A one-dimensional mixture of three Bose gases and one Fermi gas with contact repulsion

Spinless particles fill an infinite line, with ħ = 1, total density 1 and pair potentials λc δ(x − x′). We bound the ground-state energy per particle, E, at λ = 0.05, 0.1, 0.5 and 10.

Species | Density | Mass | c with A | c with B | c with C | c with D
A (boson) | 0.2 | 1 | 4 | 1 | 4 | 1
B (boson) | 0.4 | 1 | 1 | 6 | 3 | 0
C (boson) | 0.1 | 1 | 4 | 3 | 8 | 5
D (fermion) | 0.3 | 1.25 | 1 | 0 | 5 | –

Bounds on E and e(γ) are rounded outwards (lower ones down, upper ones up). Gaps come from the printed numbers.

A Lieb–Liniger gas of density n, inverse mass μ and coupling g has the energy density μn³e(γ)/2, with γ = g/(μn). Here e rises from γ at weak coupling to π²/3, and is enclosed from its integral equation, at the unrounded γ. The lowest state of any symmetry is bosonic, so this is a lower bound for any set of species that share μ and g. Split H into such pieces, where the μ's of those that hold a species add to at most its 1/mass, and the g's of those that hold a pair to at most its λc. The pieces' energies add to a lower bound. Like fermions never meet, so their coupling counts as ∞.

λ | Piece | n | μ | g | γ | e(γ) ≥ | Energy
0.05 | ABC | 0.7 | 0.23 | 0.05 | 0.311 | 0.2433 | 0.00960
0.05 | ACD | 0.6 | 0.036 | 0.05 | 2.31 | 1.154 | 0.00449
0.05 | AC | 0.3 | 0.38 | 0.095 | 0.833 | 0.5547 | 0.00285
0.05 | BC | 0.5 | 0.32 | 0.1 | 0.625 | 0.4402 | 0.00880
0.05 | CD | 0.4 | 0.0307 | 0.105 | 8.55 | 2.196 | 0.00216
0.05 | A | 0.2 | 0.354 | 0.005 | 0.0706 | 0.06297 | 0.00009
0.05 | B | 0.4 | 0.45 | 0.15 | 0.833 | 0.5547 | 0.00799
0.05 | D | 0.3 | 0.7333 | ∞ | ∞ | 3.289 | 0.03256
So E ≥ 0.0685. Unused coupling: AC 0.005, CD 0.095.
0.1 | ABC | 0.7 | 0.24 | 0.1 | 0.595 | 0.4230 | 0.01741
0.1 | ACD | 0.6 | 0.067 | 0.1 | 2.49 | 1.207 | 0.00873
0.1 | AC | 0.3 | 0.3 | 0.15 | 1.67 | 0.9283 | 0.00376
0.1 | BC | 0.5 | 0.32 | 0.2 | 1.25 | 0.7557 | 0.01511
0.1 | CD | 0.4 | 0.069 | 0.25 | 9.06 | 2.239 | 0.00494
0.1 | A | 0.2 | 0.393 | 0.05 | 0.636 | 0.4466 | 0.00070
0.1 | B | 0.4 | 0.44 | 0.3 | 1.70 | 0.9428 | 0.01327
0.1 | D | 0.3 | 0.664 | ∞ | ∞ | 3.289 | 0.02948
So E ≥ 0.0934. Unused coupling: AC 0.05, CD 0.15.
0.5 | ABC | 0.7 | 0.27 | 0.5 | 2.65 | 1.254 | 0.0581
0.5 | ACD | 0.6 | 0.21 | 0.5 | 3.97 | 1.577 | 0.0358
0.5 | BC | 0.5 | 0.29 | 1 | 6.90 | 2.030 | 0.0368
0.5 | CD | 0.4 | 0.224 | 2 | 22.3 | 2.775 | 0.0199
0.5 | A | 0.2 | 0.52 | 1 | 9.62 | 2.282 | 0.0047
0.5 | B | 0.4 | 0.44 | 1.5 | 8.52 | 2.194 | 0.0309
0.5 | D | 0.3 | 0.366 | ∞ | ∞ | 3.289 | 0.0163
So E ≥ 0.202. Unused coupling: AC 1.
10 | ABC | 0.7 | 0.75 | 10 | 19.0 | 2.700 | 0.3473
10 | ACD | 0.6 | 0.249 | 10 | 66.9 | 3.101 | 0.0834
10 | A | 0.2 | 0.001 | 20 | 100000 | 3.288 | 0.00001
10 | B | 0.4 | 0.25 | 50 | 500 | 3.263 | 0.0261
10 | C | 0.1 | 0.001 | 60 | 600000 | 3.288 | 2×10⁻⁶
10 | D | 0.3 | 0.551 | ∞ | ∞ | 3.289 | 0.0245
So E ≥ 0.481. Unused coupling: AC 20, BC 20, CD 40.

From above, a group of species shares one Lieb–Liniger wavefunction, with μ averaged over its particles and g over its pairs. Groups that overlap are independent, and add the mean field λc n n′ for each two of their species. Separate domains divide the line; n is then the density inside one, and its energy is weighted by its share.

λ | Group | Domain (share) | n | μ | g | γ | e(γ) ≤ | Energy
0.05 | AC | 1 (1) | 0.3 | 1 | 2/9 | 0.741 | 0.5052 | 0.00682
0.05 | B | 1 (1) | 0.4 | 1 | 0.3 | 0.750 | 0.5103 | 0.01633
0.05 | D | 1 (1) | 0.3 | 0.8 | ∞ | ∞ | 3.290 | 0.03553
Mean field adds 0.02050, so E ≤ 0.0792.
0.1 | AC | 1 (1) | 0.3 | 1 | 4/9 | 1.48 | 0.8548 | 0.01154
0.1 | B | 1 (1) | 0.4 | 1 | 0.6 | 1.50 | 0.8624 | 0.02760
0.1 | D | 1 (1) | 0.3 | 0.8 | ∞ | ∞ | 3.290 | 0.03553
Mean field adds 0.04100, so E ≤ 0.1157.
0.5 | A | 1 (0.84) | 5/21 | 1 | 2 | 8.40 | 2.184 | 0.0124
0.5 | B | 1 (0.84) | 10/21 | 1 | 3 | 6.30 | 1.959 | 0.0888
0.5 | D | 1 (0.84) | 5/14 | 0.8 | ∞ | ∞ | 3.290 | 0.0504
0.5 | C | 2 (0.16) | 0.625 | 1 | 4 | 6.40 | 1.972 | 0.0385
Mean field adds 0.0833, so E ≤ 0.274.
10 | AC | 1 (0.4) | 0.75 | 1 | 400/9 | 59.3 | 3.079 | 0.2598
10 | B | 2 (0.6) | 2/3 | 1 | 60 | 90.0 | 3.149 | 0.2799
10 | D | 2 (0.6) | 0.5 | 0.8 | ∞ | ∞ | 3.290 | 0.0987
So E ≤ 0.639.

Method | λ = 0.05 | λ = 0.1 | λ = 0.5 | λ = 10
E ≥, pieces of one species (0.1 s per λ) | 0.0552 | 0.0683 | 0.113 | 0.152
E ≥, pieces of up to two species (0.2 s) | 0.0665 | 0.0895 | 0.188 | 0.383
E ≥, pieces of up to three species (0.1 s) | 0.0685 | 0.0934 | 0.202 | 0.481
E ≥, pieces of up to four species (0.1 s) | 0.0685 | 0.0934 | 0.202 | 0.481
E ≤, all independent | 0.0798 | 0.1175 | 0.359 | 5.053
E ≤, one group | 1.5463 | 1.5463 | 1.547 | 1.547
E ≤, all apart | 0.2428 | 0.3493 | 0.780 | 1.466
E ≤, best grouping | 0.0792 | 0.1157 | 0.274 | 0.639
best gap/upper bound | 14% | 19% | 26% | 25%